Rydberg blockade on a king's graph with vacancies (16 atoms), at detuning Δ = −1

16 atoms sit on a square grid of spacing 1 (dots are empty):
  1  2  3  4  5
  6  7  .  8  9
 10 11 12 13  .
 14  . 15  . 16
A radius of 1.6 blockades 33 pairs. No such pair may be doubly excited. In units of half the Rabi frequency, H = −Σ σˣᵢ − Δk on the allowed configurations, where k counts excited atoms and Δ = −1. Bound the lowest energy E₀.

Bounds, including those on Hψ/ψ, ⟨k⟩ and the cliques' levels, are rounded outwards (lower ones down, upper ones up). Widths come from the printed bounds.

Keeping the blockade only inside the cliques {1,2,6,7}, {3}, {4,5,8,9}, {10,11,14}, {12,13,15}, {16} enlarges the space, which can only lower the energy. Each clique is then a superatom whose drive grows as √size, with lowest level −(−1 + √(1 + 4×4))/2 > −1.562, −(−1 + √(1 + 4×3))/2 > −1.303 and −(−1 + √(1 + 4×1))/2 > −0.619, so E₀ ≥ −2×1.562 − 2×1.303 − 2×0.619 = −6.968.

Off-diagonal elements are ≤ 0, so E₀ ≥ min Hψ/ψ for any ψ > 0 (Barta). The N(k) configurations with k excitations leave at most F(k) atoms free to be excited. Take ψ = 0.46ᵏ. Then Hψ/ψ (last column) is lowest for an excited set that leaves the most free:
k | N | such a set | its free atoms | F | −k/0.46 + k − 0.46F ≥
0 | 1 | {} | {1…16} | 16 | −7.36
1 | 16 | {16} | {1…12,14,15} | 14 | −7.62
2 | 87 | {14,16} | {1…9,12,15} | 11 | −7.41
3 | 199 | {14,15,16} | {1…9} | 9 | −7.67
4 | 202 | {1,3,5,16} | {10,11,12,14,15} | 5 | −7
5 | 85 | {1,3,5,10,16} | {12,15} | 2 | −6.79
6 | 12 | {1,3,5,10,12,16} | {} | 0 | −7.05
So this ψ gives E₀ ≥ −7.67. From above, ψ = 0.4ᵏ weights the rows by N×0.16ᵏ ≈ 1, 2.56, 2.23, 0.815, 0.132, 0.00891, 0.000201. The unrounded weights give ⟨k⟩ ≥ 1.488, so E₀ ≤ −(−1 + 2/0.4)⟨k⟩ ≤ −5.95.

Now let ψ be any function of k. Barta gives E₀ ≥ −7.46 if every ratio r(k) = ψ(k+1)/ψ(k) has F(k)r(k) ≤ 7.46 + k − k/r(k−1). Rounding each down:
  r(0) = 7.46/16 → 0.466
  r(1) = (7.46 + 1 − 1/0.466)/14 → 0.451
  r(2) = (7.46 + 2 − 2/0.451)/11 → 0.456
  r(3) = (7.46 + 3 − 3/0.456)/9 → 0.431
  r(4) = (7.46 + 4 − 4/0.431)/5 → 0.435
  r(5) = (7.46 + 5 − 5/0.435)/2 → 0.482
and finally 7.46 + 6 − 6/0.482 ≈ 1.0 ≥ 0. This is a tridiagonal eigenproblem with squared off-diagonals (k+1)F(k) = 16, 28, 33, 36, 25, 12. Rayleigh's upper bound replaces F(k) by its mean (k+1)N(k+1)/N(k), giving 16, 2²×87/16 ≈ 21.8, 3²×199/87 ≈ 20.6, 4²×202/199 ≈ 16.2, 5²×85/202 ≈ 10.5, 6²×12/85 ≈ 5.08.

Barta's and Rayleigh's bounds, each optimized separately, with parameters counted after symmetry and widths relative to the 6.09 that driving provably gains:
  ψ(k), from the two tridiagonal eigenvalues (6 parameters): [−7.4543, −5.9622], 25%
  a factor per excited atom (16 parameters): [−6.7775, −6.0812], 11%
  × a function of k (21 parameters, 0.1 s): [−6.4458, −6.0834], 6.0%
  × a factor per free atom (33 parameters, 0.2 s): [−6.1394, −6.0897], 0.82%
  × pair factors at distance 2 in the blockade graph (67 parameters, 0.7 s): [−6.1150, −6.0898], 0.41%
  eigenvector (all 602 configurations): [−6.0901, −6.0900]

Elsewhere ψ(k) gives [−3.56, −3.20] at Δ = −4, [−10.00, −7.77] at Δ = 0, [−17.29, −14.59] at Δ = 2 and [−120.61, −120.25] at Δ = 20. For large Δ the ends approach −6Δ − 12/Δ and −6Δ − 5.08/Δ.